A moment hierarchy for Mn₉Ni₈ as a wheel of 16 with spokes to alternate sites

Sites 1, 3, 5, 7, 9, 11, 13, 15 are Ni²⁺ (s = 1); sites 2, 4, 6, 8, 10, 12, 14, 16, 17 are Mn²⁺ (s = 5/2). H = Σ J Sᵢ·Sⱼ over 24 bonds (model values, cm⁻¹):
J = 8 on 1–17, 3–17, 5–17, 7–17, 9–17, 11–17, 13–17, 15–17
J = 4 on 1–2, 1–16, 2–3, 3–4, 4–5, 5–6, 6–7, 7–8, 8–9, 9–10, 10–11, 11–12, 12–13, 13–14, 14–15, 15–16
It has 6.6×10¹⁰ states and 16 site symmetries. Enclose its ground-state energy E₀.

Bounds are rounded outwards (lower ones down, upper ones up). Gaps and percentages come from the printed bounds.

Luttinger–Tisza. As a matrix, J + diag(μ) ⪰ 0 for μ = 33.47 on {1,3,5,7,9,11,13,15}, 3.83 on {2,4,6,8,10,12,14,16} and 30.6 on {17}. Then H + ½Σ μSᵢ² is a sum of squares, and E₀ ≥ −½Σ μ s(s+1) = −½(8×33.47×2 + 8×3.83×8.75 + 30.6×8.75) ≥ −535.69. With s² instead, unentangled states have ⟨H⟩ ≥ −325.26.

Or split H into solvable pieces and their symmetry images, and add up the minima. S(A) sums the spins on the sites A:
  4 S₁₇·S(1,3,5,7,9,11,13,15) ≥ −4×(5/2)×(8 + 1) = −90
  4 S₁·S(2,16,17) ≥ −4×1×(15/2 + 1) = −34 [8 images]
Pairs in several pieces get their full J: 2×4 = 8 on 1–17 (and pairs equivalent by symmetry). So E₀ ≥ −90 − 8×34 = −362. Luttinger–Tisza's optimum would make 4 S₁₇·S(1,3,5,7,9,11,13,15) ≈ −134, below its minimum.

Matrix-product states of spin 29/2 keeping 10, 30, 100 and 300 multiplets (18 s) certify E₀ ≤ −352.01, −352.58, −352.602 and −352.601. From below, minimize ⟨H⟩ over moments that obey ⟨O†O⟩ ≥ 0 for O in a growing span of operators, and two commutator conditions that any ground state meets. Quadratics are Sᵢ·Sⱼ, Sᵢ×Sⱼ and the symmetric traceless tensors SᵢᵃSⱼᵇ (also with i = j). Gaps are relative to the best trial energy, −352.602:
  the identity and the 17 spins, which is Luttinger–Tisza with the best μ (14 moments, <0.1 s): E₀ ≥ −535.47, gap 52%
  + quadratics on the 24 bonds (108 moments, 0.1 s): E₀ ≥ −362.44, gap 2.8%
  + quadratics on 68 pairs within distance 2 (380 moments, 0.4 s): E₀ ≥ −353.93, gap 0.38%
  + quadratics on all 136 pairs (662 moments, 3 s): E₀ ≥ −353.11, gap 0.14%
  + ⟨[H, Sᵢ·Sⱼ×Sₖ]⟩ = 0 (662 moments, 2 s): E₀ ≥ −353.10, gap 0.14%
  + ⟨[O†, [H, O]]⟩ ≥ 0 (662 moments, 5 s): E₀ ≥ −353.06, gap 0.13%
  + Sᵢ(Sⱼ·Sₖ) and Sᵢ·Sⱼ×Sₖ on connected sites (1930 moments, 14 s): E₀ ≥ −352.645, gap 0.012%
So −20.7439 ≤ E₀/17 ≤ −20.7412. Entanglement gains at least −325.26 + 352.602 = 27.342 cm⁻¹, and the enclosure's width, 0.043, is 0.16% of that.

The quadratics gain 182.36 in reaching −353.11. That bound falls to −365.34 (7% of the gain lost) without Sᵢ·Sⱼ, falls to −439.77 (48% of the gain lost) without Sᵢ×Sⱼ and barely changes without the tensors.

Uncertified mean ⟨Sᵢ·Sⱼ⟩ in the last relaxation (trial state in brackets), for 84 of the 136 pairs:
  distance 1: −2.80 (−2.80) on 16 pairs like 1–2, −2.71 (−2.71) on 8 pairs like 1–17
  distance 2: 0.96 (0.96) on 8 pairs like 1–3, 0.92 (0.92) on 8 pairs like 1–5, 0.92 (0.92) on 8 pairs like 1–7, 0.92 (0.92) on 4 pairs like 1–9, 6.15 (6.15) on 8 pairs like 2–4
  distance 3: −2.34 (−2.34) on 16 pairs like 1–4
  distance 4: 6.05 (6.05) on 8 pairs like 2–6
The pieces' gap of 2.7% arises as the trial state's unrounded correlations give 4 S₁₇·S(1,3,5,7,9,11,13,15) ≈ −86.8 against −90 and 4 S₁·S(2,16,17) ≈ −33.23 against −34.

With ⟨H⟩ at most the trial energy, quadratics and commutators certify that in any ground state ⟨Sᵢ·Sⱼ⟩, averaged over the 8 pairs like 1–17, is in [−2.73, −2.69], below the unentangled limit −2.5. Likewise 221.7 ≤ S(S+1) ≤ 225.9, so the total spin is 29/2. As no loop is frustrated, Lieb–Mattis agrees.